Bounding an observable with 2-RDM conditions: 6 electrons in 7 orbitals of the molecule C#CB=[SiH2]

The molecule C₂H₃BSi (SMILES C#CB=[SiH2], with its heavy atoms numbered from the left). It lies in the yz plane. Bond lengths in Å: C1–C2 1.22; B–Si 1.82. We keep 6 electrons in 7 atom-centred combinations of RHF/6-31G orbitals, and freeze the other 28. They are 1 = sp(B→Si), 2 = sp(Si→B), 3 = px(C1), 4 = px(C2), 5 = px(B), 6 = px(Si), 7 = py(B).

H = Σ h_pq E_pq + ½ Σ (pq|rs)(E_pq E_rs − δ_qr E_ps), where E_pq = a_p†a_q + b_p†b_q, and a and b annihilate up and down electrons. Our bounds are for this finite model, defined by these rounded integrals, with h_pq = h_qp, (pq|rs) = (qp|rs) = (rs|pq) and all others zero. All energies are in millihartree.
h11 = −2002, h22 = −1598, h33 = −1339, h44 = −1584, h55 = −1770, h66 = −1386, h77 = −1730, h12 = −420, h34 = −166, h35 = 20, h36 = −8, h45 = −112, h46 = 18, h56 = −80
(11|11) = 688, (11|22) = 391, (11|33) = 164, (11|44) = 264, (11|55) = 508, (11|66) = 284, (11|77) = 497, (22|22) = 475, (22|33) = 126, (22|44) = 181, (22|55) = 302, (22|66) = 371, (22|77) = 295, (33|33) = 624, (33|44) = 353, (33|55) = 184, (33|66) = 113, (33|77) = 203, (44|44) = 662, (44|55) = 307, (44|66) = 153, (44|77) = 322, (55|55) = 507, (55|66) = 241, (55|77) = 443, (66|66) = 376, (66|77) = 229, (77|77) = 487
(12|12) = 12, (14|14) = 1, (15|15) = 70, (16|16) = 2, (17|17) = 68, (24|24) = 1, (25|25) = 4, (26|26) = 48, (27|27) = 3, (34|34) = 6, (37|37) = 1, (45|45) = 4, (47|47) = 3, (56|56) = 4, (57|57) = 26, (67|67) = 1
(11|12) = 14, (11|34) = −5, (11|35) = 4, (11|45) = −13, (11|46) = −1, (11|56) = −3, (22|12) = 22, (22|34) = −2, (22|35) = 1, (22|36) = 1, (22|45) = −6, (22|56) = 2, (33|12) = 2, (33|34) = −10, (33|35) = 3, (33|36) = 4, (33|45) = −6, (33|46) = 1, (33|56) = −2, (44|12) = 2, (44|34) = −11, (44|45) = −9, (44|46) = 5, (44|56) = −7, (55|12) = 6, (55|34) = −6, (55|35) = 2, (55|45) = −3, (55|46) = −1, (55|56) = −7, (66|12) = 5, (66|34) = −1, (66|36) = 1, (66|45) = −4, (66|46) = 1, (66|56) = −3, (77|12) = 5, (77|34) = −6, (77|35) = 2, (77|45) = −4, (77|56) = −7
(12|46) = −1, (12|56) = 4, (13|15) = 1, (14|15) = −8, (14|25) = −1, (14|26) = −2, (15|16) = 4, (15|25) = 7, (15|26) = 19, (16|25) = 2, (16|26) = 4, (17|27) = 5, (24|26) = −1, (25|26) = 8, (34|35) = −1, (45|46) = −1, (47|57) = −1, (57|67) = −1

We want two-sided bounds on A = E63, the bond order between px(C1) and px(Si), in the lowest singlet. Which conditions matter for it? The variational 2-RDM (two-electron reduced density matrix) lower bound, or bootstrap, is a semidefinite program. Its unknowns are the one- and two-body moments (expectation values), and it minimizes ⟨H⟩ under conditions that the true state meets. The moments that it finds, the minimizer, need not be those of any state. They can be taken real, and averaged over spin rotations and the changes of orbitals' signs that leave H unchanged. We start with the sum rules ⟨N⟩ = 6, ⟨E_pq N⟩ = 6⟨E_pq⟩ and ⟨S²⟩ = 0, and with ⟨O†O⟩ ≥ 0 for every O that removes two electrons (the P condition), adds two (Q) or moves one (G). To bound A, we minimize ⟨A⟩ or ⟨−A⟩ instead, with the ceiling ⟨H⟩ ≤ −6932.93, which is just above the energy of the trial state. At each step we try further conditions, going on to larger ones, up to a limit, if none gains much. We shortlist them by their results, and from that list keep the cheapest that narrows the range at least nine tenths as much as the best. Tables also give the gain in the energy bound.

For orbital 1, say, α1 = a1†a1, β1 = b1†b1, α1′ = 1 − α1, n1 = E11, q1 = n1 − 1, S1 is its spin, and s1 and d1 project on single and double occupation. A configuration lists the number of electrons in each orbital. We compare with a trial state, here the lowest singlet eigenvector, at −6932.940. Its main configurations, with their weights rounded down, are 1111110 23.7%, 2011110 11.4%, 0211110 7.4%, 1120110 7.1%, 1111020 5.4%, 1102110 4.2%. Numbers are computed in floating point unless they are called proved. Proved bounds are rounded outwards. Unproved energies and gains can be off by 1 in their last digit, as we round them so that they add up. Working uses the printed numbers, an expectation value given without working uses the unrounded moments, and a 0 may be a small number rounded.

The trial state has ⟨A⟩ = −0.2769. Adding λA to H, made Hermitian, would change its energy by λ⟨A⟩ − ½χλ² to second order, with χ = 1.23 per hartree. So actual states with a small extra energy g can shift ⟨A⟩ by about √(2χg). P, Q and G bound the energy by −6938.183, which is g = 5.253 below the ceiling, and that suggests a range of ±0.1137. Diagonalizing H + λA for all λ shows that actual singlet states within that g shift it by −0.1129 and +0.1149 at most.

Step 1. The range is −0.3969 to −0.1634, a width of 0.2335. We always look at the end that is further from the trial state's value. Here that is the lower end, the minimizer of ⟨A⟩. We show a few of the moments, rounded, in units of 10⁻⁴. We mostly pick ones that differ a lot from the trial state's, or that A or a test below depends on.
moment | meaning | trial state | minimizer
d7 | py(B) doubly occupied | 16 | 34
q3q6 | excess electrons in px(C1) times excess electrons in px(Si) | −311 | −700
S3·S6 | spin correlation of px(C1) and px(Si) | −1003 | −1543
S4·S5 | spin correlation of px(C2) and px(B) | −744 | −1300
S6·S7 | spin correlation of px(Si) and py(B) | 0 | −14
E54 | an electron from px(C2) to px(B) | 3321 | 4391
E63 | an electron from px(C1) to px(Si) | −2769 | −3969
Against the trial state, the minimizer changes the terms of H that move no electrons by +6.20. Among the others, it saves most on moving an electron from px(C2) to px(B) (−30.61).

In the first two steps we search separately for broken equations ⟨[H, E_pq]⟩ = 0, and may reserve a numbered test for one of them, even if other kinds of test promise more. To find the other numbered tests, we scan thousands of simple inequalities at the minimizer, and pick a few that it breaks, favouring short ones with a large estimated gain.

(1) An eigenstate's energy doesn't change to first order when px(B) is rotated into px(C1), so ⟨[H, E35]⟩ = 0. We write out the commutator's largest terms, with the moments as plain numbers, and add the others last.
⟨[H, E35]⟩ = ⟨144 E43 − 195 E54 + 97 E63 − 128 E53q6 − 323 E53n5 + 46 E53q4 − 344 E53q1 + …⟩ = 144(0.8362) − 195(0.4391) + 97(−0.3969) − 128(0.1122) − 323(0.0281) + 46(−0.1461) − 344(0.0126) + 0.03 ≈ −38.17, which is impossible.

(2) The spin of px(Si) can couple to py(B) only while that holds one electron, and S6·S7 is −¾ in a singlet and ¼ in a triplet. So S6·S7 ≥ −¾ s7.
⟨¾ s7 + S6·S7⟩ = ¾(4) + (−14) = −11, which is impossible. The trial state gives 0.

(3) An odd number of electrons in px(C1), px(C2) and px(Si) leaves a net spin. With Y = q3 + q4 + q6 and T = S3 + S4 + S6 + 2 S7, Y + 2Tz is odd, so its square is at least 1, and averaging over rotations gives 3Y² + 4T² ≥ 3.
⟨Y²⟩ = ⟨3 − s3 − s4 − s6 + 2 q3q4 + 2 q3q6 + 2 q4q6⟩ = 30000 − 6632 − 6377 − 6835 + 2(−2752) + 2(−700) + 2(167) = 3586
⟨T²⟩ = ⟨¾ s3 + ¾ s4 + ¾ s6 + 3 s7 + 2 S3·S4 + 2 S3·S6 + 4 S3·S7 + 2 S4·S6 + 4 S4·S7 + 4 S6·S7⟩ = ¾(6632) + ¾(6377) + ¾(6835) + 3(4) + 2(−4013) + 2(−1543) + 4(0) + 2(502) + 4(6) + 4(−14) = 4755
⟨3Y² + 4T² − 3⟩ = 3(3586) + 4(4755) − 30000 = −222, which is impossible. The trial state gives 12.7.

Erdahl's T1 condition is ⟨O†O + OO†⟩ ≥ 0 for any sum O of products of three annihilators. The three-body terms cancel. T2 is like T1, but for products of a creator followed by two annihilators. T2′ extends T2 by letting each of its two squares add its own single annihilators, on any of the same orbitals, to O. Braces limit O to some orbitals. Doublet or quartet limits O to that spin. We can ask that a few orbitals have a positive reduced density matrix, with only the electron numbers and spins that the other orbitals can complete. Its higher moments are new unknowns, shared with any other condition on those orbitals. A triangle inequality says that the probabilities of an occupation pattern on three spin orbitals and of its opposite have a nonnegative sum. The Brillouin conditions are ⟨[H, E_pq]⟩ = 0, which holds in any eigenstate.
A condition's cost is its number of Lagrange multipliers: one for an equation or inequality, and r(r + 1)/2 for each spin block with r rows, which makes 3724 for P, Q and G.
To search for good orbitals for a type of condition, we estimate the gains of many choices for the end that we look at, solve with up to three of the most promising, and list the best for that end. Other candidates may just take the orbitals of a numbered test. In all we solve with 16 conditions, and list 9.
condition | cost | energy gain | least ⟨A⟩ | greatest ⟨A⟩ | width
(3) alone | 1 | 0.094 | −0.3958 | −0.1649 | 0.2309
(2) alone | 1 | 0.040 | −0.3965 | −0.1645 | 0.2320
(1) alone | 1 | 0.000 | −0.3412 | −0.2062 | 0.1350
density matrix of {6,7} | 15 | 0.040 | −0.3965 | −0.1645 | 0.2320
Brillouin conditions | 21 | 0.000 | −0.3283 | −0.2169 | 0.1114
T1 on {1,2,7} | 37 | 0.249 | −0.3944 | −0.1672 | 0.2272
T2′ on {6,7} | 81 | 0.040 | −0.3965 | −0.1645 | 0.2320
quartet T2 on {3,4,5,6} | 300 | 1.484 | −0.3756 | −0.1782 | 0.1974
all triangle inequalities | 728 | 0.119 | −0.3948 | −0.1652 | 0.2296
The Brillouin conditions close 0% of the energy gap, but 52% of the range. We keep the Brillouin conditions.

Step 2. We look at the upper end, the minimizer of ⟨−A⟩.
moment | meaning | trial state | minimizer
d7 | py(B) doubly occupied | 16 | 46
s6 | px(Si) singly occupied | 7006 | 7851
S3·S6 | spin correlation of px(C1) and px(Si) | −1003 | −1448
E54 | an electron from px(C2) to px(B) | 3321 | 3651
E63 | an electron from px(C1) to px(Si) | −2769 | −2169

(4) W = S6·S7 − 2 S1·S7 vanishes unless py(B) has an unpaired electron. If only orbital 6 has one too, W ≥ −¾, and if only 1 has, W ≥ −½. If both have, W is −¼ in the quartet and ¼ ± ½√7 in the doublets. So, rounding down, W ≥ −(9/8) s7.
⟨(9/8) s7 + S6·S7 − 2 S1·S7⟩ = (9/8)(16) + (−49) − 2(12) = −55, which is impossible. The trial state gives 0.

(5) The spin of py(B) can't pair fully with sp(Si→B) and px(Si) at once. They have spin j ≤ 1, and its product with a spin ½ is at least −(j + 1)/2. So S7·(S2 + S6) ≥ −s7.
⟨s7 + S2·S7 + S6·S7⟩ = 16 + 0 + (−49) = −33, which is impossible. The trial state gives 0.

Three sets in braces give the orbitals for each of O's three factors. The stability condition is ⟨[O†, [H, O]]⟩ ≥ 0 for every combination O of the E_pq, which keeps N and S and so can't lower the energy.
We solve with 16 conditions, and list 8.
condition | cost | energy gain | least ⟨A⟩ | greatest ⟨A⟩ | width
(5) alone | 1 | 0.040 | −0.3282 | −0.2181 | 0.1101
(4) alone | 1 | 0.058 | −0.3282 | −0.2183 | 0.1099
T2 on {6,7} | 39 | 0.040 | −0.3282 | −0.2182 | 0.1100
T2′ on {6,7} | 81 | 0.040 | −0.3282 | −0.2182 | 0.1100
(4) for every choice of orbitals | 210 | 0.074 | −0.3282 | −0.2185 | 0.1097
doublet T2 on {1,2}†{1,2,3}{4,5,6} | 666 | 0.683 | −0.3251 | −0.2262 | 0.0989
T1 on {1,2,5,6,7} | 875 | 0.827 | −0.3242 | −0.2268 | 0.0974
stability condition | 1225 | 0.000 | −0.3283 | −0.2169 | 0.1114
We keep T1 on {1,2,5,6,7}.

Step 3. We look at the upper end, the minimizer of ⟨−A⟩.
moment | meaning | trial state | minimizer
s6 | px(Si) singly occupied | 7006 | 7729
S1·S6 | spin correlation of sp(B→Si) and px(Si) | −264 | −373
S4·S5 | spin correlation of px(C2) and px(B) | −744 | −961
E54 | an electron from px(C2) to px(B) | 3321 | 3587
E63 | an electron from px(C1) to px(Si) | −2769 | −2268

(6) This tests the spins and occupations of sp(B→Si), sp(Si→B) and px(Si) with the T2 operators u = b1†a1a6 and v = b2†a2a6, writing (u,v) for ⟨u†v + vu†⟩.
(u,u) = ⟨α1β1′α6 + α1′β1α6′⟩ = ⟨½ s1 + ⅔ S1·S6⟩ = ½(5513) + ⅔(−373) ≈ 2508
(v,v) = ⟨α2β2′α6 + α2′β2α6′⟩ = ⟨½ s2 + ⅔ S2·S6⟩ = ½(5513) + ⅔(336) = 2980.5
(u,v) = ⟨−a1†b2†b1a2⟩ = ⟨⅔ S1·S2⟩ = ⅔(−4116) = −2744
For O = 12u + 11v, (O,O) = 144(2508) + 121(2980.5) + 264(−2744) = −2623.5, which is impossible. The trial state gives 855.

(7) An odd number of electrons in px(C1), px(C2) and px(B) leaves a net spin. With Y = q3 + q4 + q5 and T = S3 + S4 + S5, Y + 2Tz is odd, so 3Y² + 4T² ≥ 3.
⟨Y²⟩ = ⟨3 − s3 − s4 − s5 + 2 q3q4 + 2 q3q5 + 2 q4q5⟩ = 30000 − 7029 − 6588 − 7028 + 2(−2681) + 2(−116) + 2(−744) = 2273
⟨T²⟩ = ⟨¾ s3 + ¾ s4 + ¾ s5 + 2 S3·S4 + 2 S3·S5 + 2 S4·S5⟩ = ¾(7029) + ¾(6588) + ¾(7028) + 2(−4529) + 2(614) + 2(−961) ≈ 5732
⟨3Y² + 4T² − 3⟩ = 3(2273) + 4(5732) − 30000 = −253, which is impossible. The trial state gives 11.3.

We solve with 14 conditions, and list 9.
condition | cost | energy gain | least ⟨A⟩ | greatest ⟨A⟩ | width
(7) for every choice of orbitals | 35 | 0.077 | −0.3231 | −0.2280 | 0.0951
T2 on {1,2}†{6}{1,2} | 46 | 0.289 | −0.3211 | −0.2293 | 0.0918
density matrix of {3,4,5} | 105 | 1.165 | −0.3173 | −0.2318 | 0.0855
(6) for every choice of orbitals | 210 | 0.273 | −0.3210 | −0.2290 | 0.0920
density matrices of {1,2,5}, {1,2,6} and {3,4,5} | 315 | 2.109 | −0.3105 | −0.2399 | 0.0706
T2′ on {1,2,5} | 606 | 0.462 | −0.3195 | −0.2302 | 0.0893
all triangle inequalities | 728 | 0.096 | −0.3230 | −0.2281 | 0.0949
density matrix of {1,2,5,6} | 902 | 1.345 | −0.3150 | −0.2380 | 0.0770
T1 on {4,5,6}{1,2,3,4}{3,4,5,6} | 1312 | 1.736 | −0.3110 | −0.2381 | 0.0729
We keep the density matrices of {1,2,5}, {1,2,6} and {3,4,5}.

Step 4. We look at the upper end, the minimizer of ⟨−A⟩.
moment | meaning | trial state | minimizer
s6 | px(Si) singly occupied | 7006 | 7526
S5·S6 | spin correlation of px(B) and px(Si) | −4609 | −4878
S5·S7 | spin correlation of px(B) and py(B) | 0 | 10
E54 | an electron from px(C2) to px(B) | 3321 | 3473
E63 | an electron from px(C1) to px(Si) | −2769 | −2399

(8) The spin of px(B) can couple to py(B) only while that holds one electron. So S5·S7 ≤ ¼ s7.
⟨¼ s7 − S5·S7⟩ = ¼(11) − 10 = −7.25, which is impossible. The trial state gives 0.

(9) This tests the amplitude for moving an electron from px(C1) to px(B) with the T1 operators u = a3a4a6 and v = a4a5a6.
(u,u) = ⟨α3α4α6 + α3′α4′α6′⟩ = ⟨¼ + ¼ q3q4 + ¼ q3q6 + ¼ q4q6 + ⅓ S3·S4 + ⅓ S3·S6 + ⅓ S4·S6⟩ = 9
(v,v) = ⟨α4α5α6 + α4′α5′α6′⟩ = ⟨¼ + ¼ q4q5 + ¼ q4q6 + ¼ q5q6 + ⅓ S4·S5 + ⅓ S4·S6 + ⅓ S5·S6⟩ = 1
(u,v) = ⟨a5†a3 − a5†a3α4 − a5†a3α6⟩ = ⟨⅙ E53 − ⅙ E53q4 − ⅙ E53q6 + ⅙ E43E54 + ⅙ E63E56⟩ = 25
For O = u − v, (O,O) = 9 + 1 − 2(25) = −40, which is impossible. The trial state gives 7.1.

We solve with 21 conditions, and list 10. From a long list like this one we also drop some at random, but never the best of all for that end.
condition | cost | energy gain | least ⟨A⟩ | greatest ⟨A⟩ | width
(8) alone | 1 | 0.070 | −0.3101 | −0.2402 | 0.0699
(8) for every choice of orbitals | 42 | 0.084 | −0.3100 | −0.2402 | 0.0698
all triangle inequalities | 728 | 0.027 | −0.3103 | −0.2399 | 0.0704
T1 on {1,2,4,5,6} | 875 | 0.281 | −0.3094 | −0.2449 | 0.0645
density matrix of {3,4,5,6} | 902 | 0.663 | −0.3033 | −0.2466 | 0.0567
doublet T1 on {5,6}{1,2,3,4,6}{1,3,4,5,6} | 1176 | 0.670 | −0.3050 | −0.2467 | 0.0583
density matrices of {2,4,5,6} and {3,4,5,6} | 1804 | 1.208 | −0.2990 | −0.2535 | 0.0455
T2′ on {1,2,3,5}†{4,6}{3,4,5} | 1806 | 0.094 | −0.3094 | −0.2426 | 0.0668
T1 on {1,2,3,4,5,6} | 2695 | 0.950 | −0.3009 | −0.2496 | 0.0513
quartet T2 on {1,2,3,4,5,6} | 4095 | 1.114 | −0.3006 | −0.2517 | 0.0489
We keep the density matrices of {2,4,5,6} and {3,4,5,6}.

Step 5. We look at the upper end, the minimizer of ⟨−A⟩.
moment | meaning | trial state | minimizer
d7 | py(B) doubly occupied | 16 | 25
s6 | px(Si) singly occupied | 7006 | 7358
S1·S4 | spin correlation of sp(B→Si) and px(C2) | −37 | −96
E54 | an electron from px(C2) to px(B) | 3321 | 3393
E63 | an electron from px(C1) to px(Si) | −2769 | −2535

(10) The spin of py(B) can't pair fully with px(B) and px(Si) at once. They have spin j ≤ 1. So S7·(S5 + S6) ≥ −s7.
⟨s7 + S5·S7 + S6·S7⟩ = 1 + (−2) + (−6) = −7, which is impossible. The trial state gives 0.

We solve with 18 conditions, and list 10.
condition | cost | energy gain | least ⟨A⟩ | greatest ⟨A⟩ | width
(10) alone | 1 | 0.012 | −0.2989 | −0.2538 | 0.0451
(10) for every choice of orbitals | 105 | 0.018 | −0.2989 | −0.2538 | 0.0451
quartet T1 | 630 | 0.053 | −0.2983 | −0.2540 | 0.0443
all triangle inequalities | 728 | 0.017 | −0.2989 | −0.2538 | 0.0451
density matrix of {1,2,5,6} | 902 | 0.381 | −0.2945 | −0.2578 | 0.0367
quartet T2 on {1,2,5,6,7} | 1275 | 0.053 | −0.2987 | −0.2544 | 0.0443
T1 on {1,2,3,4,5,6} | 2695 | 0.214 | −0.2964 | −0.2559 | 0.0405
T2 on {1,2,3,4,5,6}†{3,4}{1,2,4,5} | 4998 | 0.028 | −0.2987 | −0.2538 | 0.0449
all of T1 | 6958 | 0.441 | −0.2939 | −0.2589 | 0.0350
T2 on {1,2,3,4,5}†{1,3,5,6}{1,2,3,4,5} | 14575 | 0.292 | −0.2956 | −0.2569 | 0.0387
We keep all of T1.

For comparison, we add whole conditions to P, Q and G in place of ours.
condition | cost | energy gap | width | width with the Brillouin conditions too
all of T1 | 6958 | 1.877 | 0.1374 | 0.0598
all of T2′ | 74781 | 0.091 | 0.0316 | 0.0134

For the conditions that we kept, the Lagrange multipliers write A and −A as constants plus terms with nonnegative expectation values (sum-of-squares certificates, too long to print). Rounding them and the trial state, checking in exact arithmetic and rounding the result outwards proves −0.2939 ≤ ⟨A⟩ ≤ −0.2588.